Is there a gap in a four-state chain with the moves 10 ↔ 20, 13 ↔ 31 and 23 ↔ 32?

Each site of an infinite chain has the states |0⟩, |1⟩, |2⟩, |3⟩, and H = Σhᵢ, where hᵢ acts on 2 consecutive sites as P₁ + P₂ + P₃, with orthogonal projectors on
P₁: 3|10⟩ − |20⟩
P₂: 3|13⟩ + |31⟩
P₃: 3|23⟩ − 2|32⟩
Bound Δ, the infimum of the positive spectrum over all finite defects and domain walls between zero-energy states.

All bounds are rounded outwards (lower ones down, upper ones up). The factor after “at least” comes from the printed bounds, and is rounded down.

The moves conserve the counts N(1) + N(2) and N(3). Up to period 3, the repeating patterns on which no term acts are 0, 1, 2, 3, 03, 12, 003, 033, 112 and 122.

Upper bounds. H maps a finite defect in such patterns only to other shapes and positions of it, and any positive level among these is at least Δ (z is the Bloch phase per step, tried at ±1). A search of hundreds of defects for low levels gave these examples:
- …111 000… and …111 2 000… form a closed class, which stays in place. On it 10H = [[9,−3], [−3,1]]. Here there is 1 zero mode, and the next level is 1.
- …111 3 111… only hops, in steps of 1. On it 10H = 10 + 3z + 3z⁻¹. At z = −1 this is 2/5.
- …222 3 222… only hops, in steps of 1. On it 13H = 13 − 6z − 6z⁻¹. At z = 1 this is 1/13.

On 3 sites, h₁+h₂ splits the strings on which it acts into connected classes:
010 020 (and 8 more with this spectrum): [[9,−3], [−3,1]]/10, eigenvalues 0, 1
113 131 311 (and 1 more with this spectrum): [[9,3,0], [3,10,3], [0,3,1]]/10, eigenvalues 0, 7/10, 13/10
123 132 312: [[90,−60,0], [−60,157,39], [0,39,13]]/130, characteristic polynomial x(65x² − 130x + 47), eigenvalues 0, (65 − 3√130)/65, (65 + 3√130)/65
130 230 310 320: [[117,0,39,0], [0,90,0,−60], [39,0,130,−39], [0,−60,−39,53]]/130, characteristic polynomial x(x − 1)(1300x² − 2600x + 1143), eigenvalues 0, 0.652, 1, 1.35
213 231 321: [[117,39,0], [39,103,−60], [0,−60,40]]/130, characteristic polynomial x(130x² − 260x + 121), eigenvalues 0, 0.737, 1.26
223 232 322 (and 1 more with this spectrum): [[9,−6,0], [−6,13,−6], [0,−6,4]]/13, eigenvalues 0, 7/13, 19/13

Lower bounds. Let εₘ be the least nonzero level of m consecutive terms with open ends. Terms more than 1 apart commute, so their products are ≥ 0, and ‖h‖ ≤ 1. Squaring the block and adding its translates, as Knabe did, then gives Δ ≥ (mεₘ − 1)/(m − 1), which no length below makes positive. Gosset and Mozgunov's weights j(m + 1 − j) on the terms give (35/32)(ε₅ − 1/7) at m = 5. A semidefinite program also finds a γ for which H² − γH splits into positive m-term pieces and positive distant products, so Δ ≥ γ.
m | largest matrix | εₘ ≥ | in the class of | Gosset–Mozgunov | unknowns in the program | γ | seconds
2 | 4 | 0.4737 | 123 | none | 3 | 0.0769230 | 0.05
3 | 6 | 0.3000 | 1223 | none | – | not run | 0.03
4 | 12 | 0.2218 | 12223 | 0.0259 | – | not run | 0.09
5 | 20 | 0.1793 | 122223 | 0.0398 | – | not run | 0.3

A short certificate, checked exactly, is M = {h₁,h₂} + ΣᵢΣ_P aᵢ(P) Pᵢ ≥ 0, where h = ΣP:
projector | a₁, a₂ | 1 − Σa
P₁ | 1/2, 11/26 | 1/13
P₂ | 2/3, 10/39 | 1/13
P₃ | 6/13, 6/13 | 1/13
The anticommutators have total weight 1 at distance 1, as in H², and farther terms commute and have products ≥ 0. So the translates of M add up to at most H² − (1/13)H, and Δ ≥ 1/13. On each class of connected states on which a term acts, M is
010 020 (and 2 more with this spectrum): [[99,−33], [−33,11]]/260, eigenvalues 0, 11/26
013 031: [[9,3], [3,1]]/39, eigenvalues 0, 10/39
023 032: [[54,−36], [−36,24]]/169, eigenvalues 0, 6/13
100 200 (and 3 more with this spectrum): [[9,−3], [−3,1]]/20, eigenvalues 0, 1/2
113 131 311 (and 1 more with this spectrum): [[900,1353,351], [1353,3142,897], [351,897,260]]/3900, eigenvalues 0, 0.0714, 1.03
123 132 312: [[810,−1593,−351], [−1593,3285,741], [−351,741,169]]/2535, characteristic polynomial x(12675x² − 21320x + 282), eigenvalues 0, 0.0133, 1.67
130 230 310 320: eigenvalues 0, 0.0993, 0.510, 1.18
213 231 321: [[1170,1443,−702], [1443,2452,−1314], [−702,−1314,720]]/5070, eigenvalues 0, 0.0572, 0.799
223 232 322 (and 1 more with this spectrum): [[54,−90,36], [−90,150,−60], [36,−60,24]]/169, eigenvalues 0 (×2), 228/169

The certificate meets the last defect's level, so Δ = 1/13 exactly. The level ε₅ exceeds Δ by a factor of at least 2.3.